Delsarte–Yudin bounds for 102 axes on ℝP³ with the Riesz repulsion 1/r⁴

N = 102 undirected axes in ℝ⁴ act as classical particles. Two at an angle θ have the distance r = sin θ. (As unit quaternions they are orientations of a rigid body, and θ is half the rotation angle.) The energy E sums 1/r⁴ over all 5151 pairs, and E₀ is its minimum.

Bounds are rounded outwards (lower ones down, upper ones up). Gaps come from the printed bounds, and shares of the gap are rounded so that they add up.

With t = cos²θ, a pair has f(t) = 1/(1 − t)². The zonal polynomials of ℝP³ are P₁ = (4t − 1)/3, P₂ = (16t² − 12t + 1)/5, P₃ = (64t³ − 80t² + 24t − 1)/7, P₄ = (256t⁴ − 448t³ + 240t² − 40t + 1)/9, P₅ = (1024t⁵ − 2304t⁴ + 1792t³ − 560t² + 60t − 1)/11, … By the addition theorem, each structure factor S_k = 1 + (1/51) Σ_pairs P_k(t) is a sum of squares. For h = Σ c_k P_k,
E = 5202 c₀ − 51 h(1) + Σ_pairs (f − h) + 51 Σ_(k≥1) c_k S_k,
so E₀ ≥ 5202 c₀ − 51 h(1) if h ≤ f and c₁, c₂, … ≥ 0.

Where should h touch f? The uniform moments are ⟨t^j⟩ = 1/4, 1/8, 5/64, 7/128, 21/512, 33/1024, 429/16384, … If S₁ to S_m vanished, a particle's 101 partners would have Σ t^j = 102⟨t^j⟩ − 1 = 49/2, 47/4, 223/32, 293/64, 815/256, 1171/512, 13687/8192, … up to j = m. Rule m, the Gauss or Radau quadrature for these sums, puts w partners at each root t of a polynomial. As f's derivatives are nonnegative, its Hermite interpolant there is an h ≤ f. Each has c_k ≥ 0, and proves E₀ ≥ 51 Σ w f. The last column is the rule's own 1 + Σ w P_(m+1)(t), which no real configuration can make negative. All entries are calculated from the unrounded t and w.
m | polynomial | t (w) | f(t) | lower bound | S_(m+1)
1 | 202t − 49 | 0.243 (101) | 1.743 | 8978 | −19
2 | t(98t − 47) | 0 (49.91), 0.480 (51.09) | 1.000, 3.692 | 12165 | −12
3 | 736t² − 522t + 41 | 0.090 (71.88), 0.619 (29.12) | 1.207, 6.899 | 14672 | −8.3
4 | t(656t² − 608t + 105) | 0 (32.54), 0.230 (49.67), 0.697 (18.78) | 1.000, 1.685, 10.91 | 16381 | −5.2
5 | 2144t³ − 2400t² + 636t − 23 | 0.043 (51.77), 0.340 (35.27), 0.736 (13.97) | 1.091, 2.298, 14.38 | 17258 | −2.1
6 | t(368t³ − 456t² + 150t − 11) | 0 (20.86), 0.103 (39.08), 0.389 (28.47), 0.747 (12.58) | 1.000, 1.242, 2.681, 15.63 | 17466 | 2.7
At m = 7, 256t⁴ − 224t³ + 20t − 1 has a root outside (0, 1). Rule 6 has S₈ = 5.6, S₉ = −4.9, S₁₀ = 2.4, S₁₁ = 0.56, S₁₂ = 1.3.

For an explicit h of degree 4, round the nodes to 0, 0.2, 0.2, 0.7, 0.7 (doubled where h is tangent). Calculated unrounded and shown to 5 decimals, f's divided differences are
order 0: 1, 1.5625, 1.5625, 11.11111, 11.11111
order 1: 2.8125, 3.90625, 19.09722, 74.07407
order 2: 5.46875, 30.38194, 109.9537
order 3: 35.59028, 159.14352
order 4: 176.50463
h = 1 + 2.8125t + 5.46875t(t − 0.2) + 35.59028t(t − 0.2)² + 176.50463t(t − 0.2)²(t − 0.7)
= 1 − 1.79977t + 47.71412t² − 158.56481t³ + 176.50463t⁴
= 3.77904 + 16.51042 P₁ + 21.9184 P₂ + 16.44106 P₃ + 6.20524 P₄.
Here f − h = t(t − 0.2)²(t − 0.7)² f⁽⁵⁾(ξ)/120 ≥ 0, h(1) = 64.8542 and E₀ ≥ 16351.

Rule 6 violates S₉ ≥ 0. Linear programs go further, with h ≤ f proved in interval arithmetic.
degree | k > 6 held at S_k ≈ 0 | nearest shells t (w) with w ≥ 0.01, uncertified | lower bound | next S_k ≤ −0.002 (k ≤ 22) | seconds
9 | 9 | 0.15 (28.23), 0.405 (25.57), 0.749 (12.33) | 17491 | S₁₀ = −3.0 | 0.08
10 | 9, 10 | 0.234 (20.02), 0.43 (20.18), 0.751 (12.05) | 17515 | S₁₁ = −1.2 | 0.08
11 | 9, 10, 11 | 0.279 (19.12), 0.447 (16.46), 0.751 (11.93) | 17523 | S₁₄ = −1.6 | 0.08
14 | 9, 10, 11, 14 | 0.287 (18.72), 0.45 (15.85), 0.751 (11.91) | 17523 | S₁₇ = −1.6 | 0.1
22 | 9, 10, 11, 14, 17, 22 | 0.29 (18.42), 0.451 (15.66), 0.751 (11.91) | 17523 | – | 0.2

The best of 1000 numerical descents has, numerically, 102 inequivalent sites, with t from 7×10⁻⁸ to 0.808. Its verified energy gives 17523 ≤ E₀ ≤ 17639. Relative to the upper bound, the gap is 49% at degree 1, 31% at 2, 17% at 3, 7.1% at 4, 2.2% at 5, 0.98% at 6, 0.84% at 9, 0.70% at 10, 0.66% at 11, 0.66% at 14 and 0.66% at 22.

Of the remaining gap of 116, Σ (f − h) supplies 63.5% (all shares are uncertified, and from unrounded values). Here the trial's pairs are assigned to the relaxed optimum's nearest shell in t:
r | partners, relaxed | partners, trial | share of gap
0.499 | 11.9 | 12.63 | 60.3%
0.741 | 15.7 | 16 | 2.8%
0.843 | 18.4 | 18.29 | 0.3%
0.938 | 16.6 | 11.31 | 0.1%
0.973 | 19.0 | 23.39 | under 0.1%
0.996 | 18.6 | 12.73 | under 0.1%
1.000 | 0.79 | 6.65 | under 0.1%
The S_k supply 36.5%, with 6.1% from those that the next table leaves out. Forbidding P_k at degree 22 adds the last column to the relative gap. A 0 means zero within the solvers' tolerance.
k | c_k | relaxed S_k | trial S_k | share of gap | loss
1 | 22.5 | 0 | 0.00023 | 0.2% | 66%
2 | 33.8 | 0 | 0.00035 | 0.5% | 44%
4 | 22.4 | 0 | 0.0037 | 3.7% | 14%
5 | 10.8 | 0 | 0.0088 | 4.3% | 6.1%
6 | 2.97 | 0 | 0.084 | 11.1% | 0.88%
7 | 0 | 3.7 | 3.9 | 0% | 0
8 | 0 | 2.0 | 1.3 | 0% | 0
9 | 0.530 | 0 | 0.24 | 5.6% | 0.29%
10 | 0.510 | 0 | 0.22 | 5.0% | 0.17%

No slack term can exceed the gap, so a ground state has every r ≥ 0.27 (by interval bounds on the last f − h; the trial's least is 0.438) and S₁ ≤ 116/(51c₁) ≤ 0.11.